The ground-state spin of Mn₆ as a face-sharing double cubane

Sites 1, 2 are Mn³⁺ (s = 2); sites 3, 4, 5, 6 are Mn⁴⁺ (s = 3/2). H = Σ J Sᵢ·Sⱼ over 11 bonds (model values, cm⁻¹):
J = 40 on 1–3, 1–4, 1–5, 1–6, 2–3, 2–4, 2–5, 2–6
J = 30 on 3–4, 5–6
J = −4 on 1–2
Without diagonalizing, which total spin from 0 to 10 has the least energy E(S)? M is the total Sᶻ.

Bounds are rounded outwards (lower ones down, upper ones up). Differences and the percentage come from the printed bounds.

Lieb–Mattis fails on the loop 1–3–4–1, with its 3 antiferromagnetic bonds. A best collinear state turns 3, 4, 5, 6 down and frustrates 3–4, 5–6, for an energy −1111 + 2×135 = −841 and |M| = 2.

S(A) sums the spins on the sites A, and a ⊗ b → c gives the sizes of two spins and of their sum. In a coupled state Sᵢ acts as gᵢS(A) (projection theorem), with g = 1 at first. Joining A to B adds the energy K times the product S(A)·S(B), where K = Σ J gᵢgⱼ over the bonds between them:
  Align S(1,2) to 4: g = 1/2, inner bonds −4×4 = −16.
  Align S(3,4,5,6) to 6: g = 1/4, inner bonds 2×30×2.25 = 135.
  S(1,2) with S(3,4,5,6), 4 ⊗ 6 → 2: product (6 − 20 − 42)/2 = −28, K = 8×40×(1/4)×(1/2) = 40, energy −1120.
So min E ≤ −16 + 135 − 1120 = −1001, with S = 2. DMRG finds nothing lower, which leaves E(2) ≤ −1001. Any sector with a lower bound above that is out.

Split H − 135M into solvable pieces, whose minima add up to a lower bound. M′ is a piece's own M:
  −4 S₁·S₂ is least at 2 ⊗ 2 → 4: 4×(−4) = −16
  7.5 S(1,3,4)² − 30M′ is least at spin 1: 7.5×2 − 30×1 = −15; likewise S(1,5,6)², S(2,3,4)² and S(2,5,6)²
  25 S(1,2)·S(3,4,5,6) − 75M′ is least at 4 ⊗ 6 → 2: 25×(−28) − 75×2 = −850
Bonds in several pieces get their full J: 25 + 15 = 40 on 1–3; 2×15 = 30 on 3–4 (and bonds equivalent by symmetry). The pieces' fields total 75 + 2×30 = 135 on every site. Subtract the squares' s(s+1) terms, 405. The sum is −16 − 4×15 − 850 − 405 = −1331, so at M = S, E(S) ≥ −1331 + 135S. That reaches −1001 at S ≈ 2.44, and excludes S ≥ 3.

A moment bound minimizes ⟨H⟩ requiring only ⟨O†O⟩ ≥ 0 for spin polynomials O of a given degree (at degree 3, scalars and vectors on connected sites), and that S² acts as S(S+1) in the moments used. Optimality adds two facts about a sector's lowest state: ⟨[H, Sᵢ·Sⱼ×Sₖ]⟩ = 0, and ⟨[O, [H, O]]⟩ ≥ 0 for O = Σ c Sᵢ·Sⱼ. Certified bounds on E(S) (costs are for S = 2), with a dash where one wasn't run:
S | multiplets | degree 1 (4 moments, <0.1 s) ≥ | degree 2 (24, <0.1 s) ≥ | + optimality (24, <0.1 s) ≥ | + degree 3 (86, 0.2 s) ≥ | trial ≤
0 | 40 | −1029.1 | −861.8 | – | – | –
1 | 109 | −1187.3 | −939.3 | −939.2 | −938.6 | −930.9
2 | 151 | −1284.1 | −1001.1 | −1001.1 | −1001.1 | −1001.0
3 | 160 | −1239.1 | −881.1 | −881.1 | −881.1 | −880.9
The spins not listed are already excluded.

Degree 1 removes none; degree 2 removes S = 0 and 1. E(2) is enclosed to 0.1 cm⁻¹ (0.010% of 1001). So the ground state has S = 2, as the collinear state suggests. The lowest level of another spin lies between −938.6 + 1001 = 62.4 and −930.9 + 1001.1 = 70.2 cm⁻¹ higher.

Uncertified mean ⟨Sᶻᵢ⟩ at M = S = 2 in the last relaxation (trial state in brackets): −1.33 (−1.33) on {1,2}, 1.17 (1.17) on {3,4,5,6}. Over all sites they add up to M, apart from rounding.